Casimir inequalities for a spin-½ Heisenberg strip with three sites, two triangles and two pentagons per cell

Each cell n ∈ ℤ has spins aₙ, bₙ and cₙ of length ½ (ħ = 1), and

H = Σₙ [aₙ·bₙ + aₙ·cₙ + aₙ·bₙ₊₁ + bₙ·cₙ + bₙ·bₙ₊₁ + cₙ·aₙ₊₂].

Bound the ground-state energy per cell, e, in exact rationals by adding angular momenta.

Bounds and percentage ranges are rounded outwards (lower ends down, upper ends up). The gap and percentages come from the printed bounds.

Averaged over n, let x = ⟨aₙ·bₙ⟩, y = ⟨aₙ·cₙ⟩, z = ⟨aₙ·bₙ₊₁⟩, u = ⟨bₙ·cₙ⟩, v = ⟨bₙ·bₙ₊₁⟩ and w = ⟨cₙ·aₙ₊₂⟩, so that e = x + y + z + u + v + w. A block here is two groups of spins, with one coupling inside each and one between them. The pairs in a group of total length A add up to [A(A + 1) − Σs(s + 1)]/2, and groups of lengths A ≥ B have a scalar product in [−B(A + 1), AB]. A block's lowest level is a linear inequality on the means, and a linear program combines these.

Single bonds give x ≥ −3/4, y ≥ −3/4, z ≥ −3/4, u ≥ −3/4, v ≥ −3/4 and w ≥ −3/4, so e ≥ −3/4 − 3/4 − 3/4 − 3/4 − 3/4 − 3/4 = −9/2 = −4.5.

Blocks of three spins:
- (a₁ + b₁ + b₂)² ≥ 3/4 (spin ½ or more) puts its three pairs' sum at or above (3/4 − 3×3/4)/2, so x + z + v ≥ −3/4 (the last optimum had −9/4).
- c₁·(a₁ + b₁) ≥ −½×(1 + 1), so y + u ≥ −1 (was −3/2).
- c₁·(a₁ + a₃) ≥ −½×(1 + 1), so y + w ≥ −1 (was −3/2).
- c₁·(b₁ + a₃) ≥ −½×(1 + 1), so u + w ≥ −1 (was −3/2).
Then e = (x + z + v) + (1/2)(y + u) + (1/2)(y + w) + (1/2)(u + w) ≥ −3/4 − 1/2 − 1/2 − 1/2 = −9/4 = −2.25. An optimal point is x = 1/4, y = −1/2, z = −1/2, u = −1/2, v = −1/2, w = −1/2.

Blocks of four spins:
- c₁·(a₁ + b₁ + a₃) ≥ −½×(3/2 + 1), so y + u + w ≥ −5/4 (was −3/2).
Then e = (x + z + v) + (y + u + w) ≥ −3/4 − 5/4 = −2. An optimal point is x = −1/4, y = −1/4, z = −1/4, u = −1/4, v = −1/4, w = −3/4. Such blocks of five or six gain nothing in x, y, z, u, v and w alone.

Bring in the uncoupled p = ⟨bₙ·aₙ₊₂⟩ and q = ⟨aₙ·aₙ₊₂⟩, which must cancel in the end:
- With a₁ + b₁ + a₃ of length ½ or 3/2, 3 c₁·(a₁ + b₁ + a₃) + a₁·b₁ + a₁·a₃ + b₁·a₃ is at least −9/4 − 3/4 = −3 or −15/4 + 3/4 = −3, so x + 3y + 3u + 3w + p + q ≥ −3.
- With a₁ + b₁ of length 0 or 1, −2 a₃·(a₁ + b₁) + a₁·b₁ is at least 0 − 3/4 = −3/4 or −1 + 1/4 = −3/4, so x − 2p − 2q ≥ −3/4.
- a₃·(c₁ + c₃ + b₄) ≥ −½×(3/2 + 1), so y + z + w ≥ −5/4.
- b₂·(a₁ + b₁ + c₂ + b₃) ≥ −½×(2 + 1), so z + u + 2v ≥ −3/2.
Then e = (4/15)(x + 3y + 3u + 3w + p + q) + (3/5)(x + z + v) + (2/15)(x − 2p − 2q) + (1/5)(y + z + w) + (1/5)(z + u + 2v) ≥ −4/5 − 9/20 − 1/10 − 1/4 − 3/10 = −19/10 = −1.9. An optimal point is x = 1/20, y = −11/20, z = −7/20, u = −1/4, v = −9/20, w = −7/20, p = 3/20, q = 1/4.

All two-group blocks of up to six among nine consecutive spins (ordered a₁, b₁, c₁, a₂, …), with 24 unknowns, give e ≥ −1.7884 from 20 inequalities, a separate certificate that is not printed. The uncoupled p and q were picked with hindsight, by trying subsets of the means in this program's certificate.

From above, take products of blocks in which two groups at full length are coupled to their least total spin. The projection theorem gives the moments, and a bond between blocks has their product. Periods of 1, 2 and 3 cells were searched.
- Single spins, repeated every two cells: point a₁, b₁, c₂ up and c₁, a₂, b₂ down. Then x = 1/4, y = −1/4, z = −1/4, u = −1/4, v = −1/4 and w = −1/4, so e ≤ −1.
- Pairs, repeated every two cells: couple a₁ with c₁ to a singlet, so that ⟨a₁·c₁⟩ = −3/4; likewise b₁ with b₂; likewise a₂ with c₂. Then x = 0, y = −3/4, z = 0, u = 0, v = (−3/4 + 0)/2 = −3/8 and w = 0, so e ≤ −9/8 = −1.125.
- Up to four spins, repeated every two cells: couple a₁ with c₁ to a singlet, so that ⟨a₁·c₁⟩ = −3/4; couple a₂ + b₂ (spin 1) with c₂ + b₃ (spin 1) to a singlet, so that, for example, ⟨a₂·c₂⟩ = −1/2. Then x = (0 + 1/4)/2 = 1/8, y = (−3/4 − 1/2)/2 = −5/8, z = (0 − 1/2)/2 = −1/4, u = (0 − 1/2)/2 = −1/4, v = (0 − 1/2)/2 = −1/4 and w = 0, so e ≤ −5/4 = −1.25.

Numerically, weighted clusters of 13 spins certify e ≥ −1.690 (1 s for the best cluster tried), and a matrix-product state of bond dimension 32 certifies e ≤ −1.572 (2 s). The gap between the rational bounds −1.7884 (from all two-group blocks) and −5/4 is 0.538, about 34% of |e| ≈ 1.572. By the numerical bounds, the rational lower bound's own error is 18 to 41% of that gap.

The matrix-product state has x = 0.177, y = −0.374, z = −0.363, u = −0.316, v = −0.313, w = −0.385, p = 0.156 and q = 0.164 (uncertified). Its excess over −19/10, which includes its own error, is the sum of each inequality's slack times its multiplier:

inequality | slack | multiplier | product
x + 3y + 3u + 3w + p + q ≥ −3 | 0.272 | 4/15 | 0.073
x + z + v ≥ −3/4 | 0.251 | 3/5 | 0.151
x − 2p − 2q ≥ −3/4 | 0.287 | 2/15 | 0.038
y + z + w ≥ −5/4 | 0.128 | 1/5 | 0.026
z + u + 2v ≥ −3/2 | 0.195 | 1/5 | 0.039

These products, from the rounded means, add up to 0.327.

With coupling J on the w bonds, e = x + y + z + u + v + Jw. Keep to coupled pairs. Other blocks then matter too:
- (a₁ + b₁ + c₁)² ≥ 3/4 (spin ½ or more) puts its three pairs' sum at or above (3/4 − 3×3/4)/2, so x + y + u ≥ −3/4.
- a₁·(c₁ + b₂) ≥ −½×(1 + 1), so y + z ≥ −1.

J | optimal x, y, z, u, v, w | e ≥
0 to 1/3 | 1/12, −5/12, −7/12, −5/12, −1/4, −1/4 | −19/12 − (1/4)J
1/3 to 1 | 0, −1/4, −1/2, −1/2, −1/4, −1/2 | −3/2 − (1/2)J
1 to 4 | −1/4, −1/4, −1/4, −1/4, −1/4, −3/4 | −5/4 − (3/4)J